Relaxation rate of a facilitated spin chain with a softened constraint

In equilibrium the sites of an infinite chain independently hold 0 or 1, with probabilities 1/5 and 4/5. Site i is redrawn at rate 1 if at least one of the sets {i − 1, i + 2}, {i + 1, i + 3} and {i + 2, i + 3} holds only 1's, and at rate 1/20 otherwise. Bound the generator's gap Δ.

All bounds are rounded outwards (lower ones down, upper ones up). The percentage width comes from the printed bounds, as does the percentage after “at least”, which is rounded down.

Minus the generator is H = Σhᵢ, where hᵢ = g(1 − average over site i), and the rate g depends on the context, which is written with a dot for that site. Comparison with independent sites gives Δ ≥ 1/20.

On 2 free sites (in parentheses) between fixed ones, the nonzero blocks of H are
0(00,01,10,11)000 (and 4 more with this spectrum): [[8,−4,−4,0], [−1,5,0,−4], [−1,0,5,−4], [0,−1,−1,2]]/100, eigenvalues 0, 1/20 (×2), 1/10
0(00,01,10,11)010 (and 1 more with this spectrum): [[8,−4,−4,0], [−1,81,0,−80], [−1,0,81,−80], [0,−20,−20,40]]/100, characteristic polynomial x(100x − 81)(100x² − 129x + 10), eigenvalues 0, 0.0828, 81/100, 1.21
0(00,01,10,11)011 (and 3 more with this spectrum): [[84,−80,−4,0], [−20,100,0,−80], [−1,0,81,−80], [0,−20,−20,40]]/100, characteristic polynomial x(x − 1)(100x² − 205x + 86), eigenvalues 0, (41 − √305)/40, 1, (41 + √305)/40
0(00,01,10,11)101 (and 1 more with this spectrum): [[84,−80,−4,0], [−20,24,0,−4], [−1,0,81,−80], [0,−1,−20,21]]/100, eigenvalues 0, 1/20, 1, 21/20
0(00,01,10,11)111 (and 2 more with this spectrum): [[8,−4,−4,0], [−1,5,0,−4], [−1,0,5,−4], [0,−1,−1,2]]/5, eigenvalues 0, 1 (×2), 2

On 3 free sites, the slowest blocks of H are
0(000,001,010,011,100,101,110,111)000 (and 1 more with this spectrum): [[12,−4,−4,0,−4,0,0,0], [−1,9,0,−4,0,−4,0,0], [−1,0,9,−4,0,0,−4,0], [0,−1,−1,6,0,0,0,−4], [−1,0,0,0,9,−4,−4,0], [0,−1,0,0,−1,6,0,−4], [0,0,−1,0,−1,0,6,−4], [0,0,0,−1,0,−1,−1,3]]/100, eigenvalues 0, 1/20 (×3), 1/10 (×3), 3/20
0(000,001,010,011,100,101,110,111)010: [[12,−4,−4,0,−4,0,0,0], [−1,85,0,−80,0,−4,0,0], [−1,0,85,−80,0,0,−4,0], [0,−20,−20,44,0,0,0,−4], [−1,0,0,0,9,−4,−4,0], [0,−1,0,0,−1,82,0,−80], [0,0,−1,0,−1,0,82,−80], [0,0,0,−1,0,−20,−20,41]]/100, characteristic polynomial x(20x − 1)(100x − 81)(50x − 43)(100x² − 129x + 10)(1000x² − 1390x + 167), eigenvalues 0, 1/20, 0.0828, 0.133, 81/100, …

Upper bounds. A test function Σₓe^(ikx)uₓ gives Δ ≤ f/S, its Dirichlet form over its variance, per site. Below, [w] is 1 where the string w occurs and 0 elsewhere. For u = [0] at k = 0, f sums probability × rate × |change|² over one direction of each move that contributes: (1→0)00 4/125 × 1/100 × 1; (1→0)100 16/625 × 1/100 × 1; (1→0)101 64/625 × 1/5 × 1; 0(1→0)010 16/3125 × 1/100 × 1; 0(1→0)011 64/3125 × 1/5 × 1; 0(1→0)110 64/3125 × 1/100 × 1; 0(1→0)111 256/3125 × 1/5 × 1; 1(1→0)01 64/625 × 1/5 × 1; 1(1→0)11 256/625 × 1/5 × 1. S is the Fourier sum of the covariances at all distances, and both come from unrounded values. The best few distinct bounds from each length of string, with k the best multiple of π/2 or π/3 for each u:
u | mean | covariance at distance 0, 1, … | k | S | f | Δ ≤
[0] | 1/5 | 4/25 | 0 | 4/25 | 0.1442 | 0.902
[01] | 4/25 | 84/625, −16/625 | π | 116/625 | 0.186 | 1.01
[11] | 16/25 | 144/625, 64/625 | 0 | 272/625 | 0.436 | 1.01
[000] | 1/125 | 124/15625, 24/15625, 4/15625 | 0 | 36/3125 | 4437/390625 | 493/500
[101] | 16/125 | 0.112, −256/15625, 64/15625 | π | 0.15258 | 0.14973 | 0.982
[0000] | 1/625 | 0.00160, 0.000317, 24/390625, 4/390625 | 0 | 928/390625 | 4624/1953125 | 289/290
[00000] | 1/3125 | 0.000320, 0.0000639, 0.0000127, 2.46×10⁻⁶, … | 0 | 0.000479 | 0.000493 | 1.03
[000000] | 1/15625 | 0.0000640, 0.0000128, 2.56×10⁻⁶, 5.08×10⁻⁷, … | 0 | 0.0000959 | 0.000102 | 1.07
Optimizing u on 2, 3, 7, 9 sites (2, 4, 64, 256 parameters, 0.4 s) gives Δ ≤ 0.882, 0.788, 0.633, 0.617 at k = 0.

Lower bounds. Let εₘ be the least nonzero level of m consecutive terms with the worst fixed boundary. Terms more than 3 apart commute, so their products are ≥ 0, and ‖h‖ ≤ 1. Squaring the block and adding its translates, as Knabe did, then gives Δ ≥ (mεₘ − 3²)/(m − 3), which no length below makes positive. More flexibly, a semidefinite program makes Σᵢⱼhᵢhⱼ/(m − |i − j|) − γΣhᵢ/m + Y⊗1 − 1⊗Y ≥ 0 on the block, where Y acts on the excited states of m − 1 terms, within each class of strings that they connect. Over all translates Y cancels and only distant products are missing, so H² ≥ γH and Δ ≥ γ.
m | largest matrix | εₘ ≥ | that boundary | unknowns in Y | γ | seconds
4 | 16 | 1/20 | 0…000 | 448 | 0.181 | 0.1
5 | 32 | 1/20 | 0…000 | 1920 | 0.247 | 2
6 | 64 | 1/20 | 0…000 | 7936 | 0.306 | 77
7 | 128 | 0.049999 | 0…000 | – | not run | 0.1
8 | 256 | 0.049999 | 0…000 | – | not run | 0.8

What mattered at m = 5. Each version of that inequality is limited by a worst block state (uncertified), whose products at distance 0, 1, … add up to about the best γ, in units of its energy. With Y = 0 it has 50, 1, 8, 40, 1% of its energy on successive terms, whereas Y forces equal shares.
version | % of its energy in the leading contexts | products by distance | γ
Y = 0 | 1·110: 31, 0·111: 29, 0·011: 11, 1·010: 6, the rest: 23 | 0.8898, −0.1447, −0.0347, −0.7104, 0.0057 | 0.00570
no products beyond distance 3 | 0·000: 23, 0·010: 22, 0·100: 22, 1·001: 14, the rest: 19 | 0.083, 0.035, 0.035, 0.031 | 0.183
full | 0·000: 30, 0·010: 17, 0·100: 16, 1·000: 15, the rest: 22 | 0.088, 0.038, 0.033, 0.033, 0.056 | 0.247

So 0.306 ≤ Δ ≤ 0.617, a width of 50% of the upper bound. The level ε₈ ≤ 0.050001, with ≈0, ≈0, ≈0, ≈0, ≈0, ≈0, 40, 60% of its energy on successive terms (averaged over its degenerate states), lies at least 83% below Δ: the ends put it inside the bulk gap.